A two-dimensional donor in a disc with a magnetic field and a Robin wall: local-energy bounds

In effective atomic units, H = ½(−i∇ + A)² − 1/r acts in the 2D continuum region r < 0.5, with ∂ψ/∂r = 0.25ψ at r = 0.5. The vector potential A_φ = 8r describes a uniform field B = 16. States go as e^(imφ). Bound E, the lowest level with m = 0, from both sides. Levels are counted within that sector.

Bounds are rounded outwards (lower ones down, upper ones up). Gaps come from the printed numbers.

Here ½(m/r + A_φ)² = 32r².

Put r = ½x and write the radial function as f(x). On 0 < x < 1,
  Hf = [−2x f″ − 2f′ − (2 − 8x³)f]/x.
The boundary condition is f′(1) = (1/8)f(1). If f > 0 inside, E lies between the extremes of the local energy e = Hf/f (Barta). For e to stay finite, f needs f′(0) = −f(0) (the cusp).

For f = a₀ + a₁x + a₂x² that means a₀ + a₁ = 0 and a₀ − 7a₁ − 15a₂ = 0, so f = 15 − 15x + 8x². Then e = (−34 − 16x + 120x² − 120x³ + 64x⁴)/(15 − 15x + 8x²), which is least near x = 0.28 and greatest at x = 1, so −2.75 ≤ E ≤ 1.75.

Degree 3 allows:
  f = 17 − 17x + 6x² + 2x³,
  f′ = −17 + 12x + 6x²,
  f″ = 12 + 12x,
  x·Hf = −14x − 48x² + 132x³ − 136x⁴ + 48x⁵ + 16x⁶,
  e = (−14 − 48x + 132x² − 136x³ + 48x⁴ + 16x⁵)/(17 − 17x + 6x² + 2x³).
Expand both polynomials in x^j(1 − x)^(5 − j):
j | numerator | denominator | ratio
0 | −14 | 17 | −0.82
1 | −118 | 68 | −1.74
2 | −200 | 108 | −1.85
3 | −168 | 88 | −1.91
4 | −90 | 39 | −2.31
5 | −2 | 8 | −0.25
The denominators are positive, so f has no other zero and e is a weighted mean of the ratios. Rows 4 and 5 prove −2.31 ≤ E ≤ −0.25. Subdivision sharpens that to −1.84 ≤ E ≤ −0.25, with e least near x = 0.58.

Degree 7 does better:
  f = 69 − 69x + 30x² − 9x³ + 19x⁴ − 11x⁵ + 2x⁶ + x⁷,
  f′ = −69 + 60x − 27x² + 76x³ − 55x⁴ + 12x⁵ + 7x⁶,
  f″ = 60 − 54x + 228x² − 220x³ + 60x⁴ + 42x⁵,
  x·Hf = −102x + 102x² − 38x³ − 40x⁴ + 118x⁵ − 174x⁶ + 150x⁷ − 88x⁸ + 16x⁹ + 8x¹⁰,
  e = (−102 + 102x − 38x² − 40x³ + 118x⁴ − 174x⁵ + 150x⁶ − 88x⁷ + 16x⁸ + 8x⁹)/(69 − 69x + 30x² − 9x³ + 19x⁴ − 11x⁵ + 2x⁶ + x⁷).
Expand both polynomials in x^j(1 − x)^(9 − j):
j | numerator | denominator | ratio
0 | −102 | 69 | −1.4783
1 | −816 | 552 | −1.4783
2 | −2894 | 1962 | −1.4750
3 | −6018 | 4065 | −1.4804
4 | −8060 | 5425 | −1.4857
5 | −7226 | 4863 | −1.4859
6 | −4352 | 2950 | −1.4753
7 | −1716 | 1178 | −1.4567
8 | −424 | 284 | −1.4930
9 | −48 | 32 | −1.5000
Rows 9 and 7 prove −1.5000 ≤ E ≤ −1.4567. Subdivision sharpens that to −1.5000 ≤ E ≤ −1.4770, with e least at x = 1.

The next level in the sector is Δ ≈ 25.0 higher. Polynomials fitted to flatten e about a numerical solution's energy, checked exactly, give:
degree | lower | upper | gap/Δ | seconds
4 | −1.58 | −1.37 | 0.0084 | 0.007
6 | −1.488 | −1.475 | 5.2e-4 | 0.01
8 | −1.48169 | −1.48129 | 1.6e-5 | 0.01
10 | −1.4814966 | −1.4814906 | 2.4e-7 | 0.02

At E ≈ −1.481 the eigenfunction's series begins 1 − x + 0.435x² − 0.131x³ + 0.278x⁴ − 0.175x⁵, and f/69 begins 1 − x + 0.435x² − 0.130x³ + 0.275x⁴ − 0.159x⁵. The printed f of degree 7 has ⟨r⟩ ≈ 0.2852, against 0.2852 for the eigenfunction (both uncertified). Its bounds are 9.2e-4 Δ apart, while its mean energy is only 2.0e-8 Δ above E (from unrounded values).

The sector's lowest level of H + g/r is concave in g, with slope ⟨1/r⟩. Local-energy bounds put it above −0.935 at g = 0.1, above −2.046 at g = −0.1 and below −1.481 at g = 0. The two chords give 5.46 ≤ ⟨1/r⟩ ≤ 5.65.